From density inequalities to an energy bound: Es³¹⁺

The einsteinium ion Es³¹⁺ has 68 electrons and a fixed nucleus, with H = Σᵢ(−½∇ᵢ² − 99/rᵢ) + W (continuum, nonrelativistic, atomic units), where W sums 1/rᵢⱼ over 2278 pairs. A state with density ρ has kinetic energy T ≥ K∫ρ^(5/3) with K = 2.235 (Lieb–Thirring, with Frank, Hundertmark, Jex and Nam's constant), and ⟨W⟩ ≥ D(ρ) − C∫ρ^(4/3) with C = 1.68 (Lieb–Oxford), where D is the Hartree energy. Use them to bound Es³¹⁺'s lowest energy E.

Bounds are rounded outwards (lower ones down, upper ones up). Gaps and percentages come from the printed numbers.

The Hartree–Fock determinant [Xe] 4f¹⁴ ¹S gives E ≤ −30135. It has T = 30135 against K∫ρ^(5/3) = 22438, and a repulsion 451 below its Hartree energy against the allowance C∫ρ^(4/3) = 988 (ρ spherically averaged). So Lieb–Thirring gives away 7697, or 26% of T, and Lieb–Oxford 537.

Without W, Lieb–Thirring gives E ≥ −1.471 × 99² × 68^(1/3) ≥ −58847, where the exact shells give −99²(2/2 + 8/8 + 18/18 + 32/32 + 8/50) ≥ −40773. To keep W, use D(ρ) ≥ ∫Vρ − D(σ), which drops D(ρ − σ) ≥ 0. Here σ is a sum of Gaussians of charges q and radii a, with the potential V = Σq erf(r/a)/r. Then E ≥ 68μ − D(σ) + ∫min[Kρ^(5/3) − Cρ^(4/3) − (99/r − V + μ)ρ], minimized over ρ at each point. With (q, a) = (1.1, 0.0059), (6.5, 0.028), (21.4, 0.089), (38.9, 0.25) and μ = −49, E ≥ −45595. That is still 4822 below the bare shells.

Instead, apply Lieb–Thirring only to a share ε of T, just to tame the concave term, and keep the rest exact. As f(ρ) = εKρ^(5/3) − Cρ^(4/3) ≥ −C²ρ/(4εK), that costs about εT + 68C²/(4εK) = 30135ε + 21.5/ε, which suggests ε ≈ 0.027. The full bound is best at ε = 0.026, which leaves 68 electrons in h = −0.487∇² − 99/r + V − C²/(0.104K), a shift of about 12.1. Then (q, a) = (1.2, 0.0086), (5, 0.033), (14.7, 0.09), (34.2, 0.24), (13, 0.48) gives D(σ) ≤ 9463.42 (the unrounded sum of self-energies near 66.8, 302, 958, 1944, 140 and cross terms near 199, 220, 193, 36.7, 865, 796, 152, 2213, 442, 935) and, per electron, the lower bounds 1s² −4422.12, 2s² −809.68, 2p⁶ −785.45, 3s² −239.38, 3p⁶ −227.61, 3d¹⁰ −205.84, 4s² −93.04, 4p⁶ −87.54, 4d¹⁰ −77.34, 4f¹⁴ −63.19, 5s² −51.06, 5p⁶ −48.67, so E ≥ −21842.64 − 9463.42 ≥ −31307.

A better line under f is a tangent to its convex envelope g, taken at the local value of σ: f(ρ) ≥ g(σ) + g′(σ)(ρ − σ). For ε = 0.037, g = f above ρ = (C/(2εK))³ = 1048, where the determinant has about 19 electrons. Now h = −0.4815∇² − 99/r + V + g′(σ), with (q, a) = (0.14, 0.0043), (1.2, 0.01), (5.2, 0.035), (14.5, 0.091), (34.5, 0.24), (12.5, 0.48). The tables give its terms at a few radii (adding V's parts as rounded), and then its filled levels beside the unscreened ones.

r | σ | V | g′(σ)
0.01 | 105000 | 14 + 101 + 163 + 179 + 162 + 29 = 648 | 201
0.02 | 23400 | 7 + 60 + 151 + 177 + 162 + 29 = 586 | 48.7
0.05 | 5830 | 3 + 24 + 99 + 163 + 160 + 29 = 478 | 4.33
0.1 | 1440 | 1 + 12 + 52 + 128 + 153 + 29 = 375 | −7.72
0.2 | 268 | 0.7 + 6.0 + 26.0 + 72.4 + 131.3 + 27.8 = 264.2 | −8.53
0.5 | 12.7 | 0.3 + 2.4 + 10.4 + 29.0 + 68.8 + 21.5 = 132.4 | −8.53
1 | 0.265 | 0.1 + 1.2 + 5.2 + 14.5 + 34.5 + 12.5 = 68.0 | −8.53

subshell | electrons | −99²/(1.926n²) | determinant's orbital energy | level ≥
1s | 2 | −5089 | −4360 | −4291.85
2s | 2 | −1272 | −802 | −793.41
2p | 6 | −1272 | −778 | −772.27
3s | 2 | −565 | −234 | −234.37
3p | 6 | −565 | −222 | −223.75
3d | 10 | −565 | −201 | −203.74
4s | 2 | −318 | −86.0 | −89.38
4p | 6 | −318 | −80.3 | −84.20
4d | 10 | −318 | −69.7 | −74.39
4f | 14 | −318 | −55.1 | −60.49
5s | 2 | −204 | −41.0 | −47.63
5p | 6 | −204 | −38.2 | −45.34

With D(σ) ≤ 9512.10 (the unrounded sum of self-energies near 1.82, 57.4, 308, 922, 1979, 130 and cross terms near 17.4, 23.3, 25.1, 22.7, 4.11, 193, 214, 194, 35.3, 873, 835, 152, 2199, 419, 907) and ∫[σg′(σ) − g(σ)] ≤ 295.37, E ≥ −21294.80 − 9512.10 − 295.37 ≥ −31103. Other shares, with σ refitted, give:

ε | constant shift: E ≥ | tangent: E ≥ | gain
0.009 | −32343 | −32338 | 5
0.02 | −31367 | −31289 | 78
0.07 | −32229 | −31267 | 962
0.1 | −33201 | −31500 | 1701

Evaluating each step in the determinant splits the gap (uncertified):

step | constant, ε = 0.026 | tangent, ε = 0.037
Lieb–Oxford | 537 | 537
Lieb–Thirring on εT | 200 | 285
replacing f by a line | 421 | 136
D(ρ − σ) | 1 | 2
the rest (orbital relaxation, mesh and rounding) | 13 | 8

The pointwise, constant and tangent bounds miss the determinant by 51%, 3.9% and 3.2% of its energy. In the last, Lieb–Oxford causes 55% of the gap. The bound −31103 closes 91% of the bare shells' gap. Onsager's smearing, which needs no share of T, gives the best bound, E ≥ −30570. The pointwise, constant and tangent bounds took 1, 2 and 10 seconds, but the constant one started from the σ of Onsager's bound, which took 9.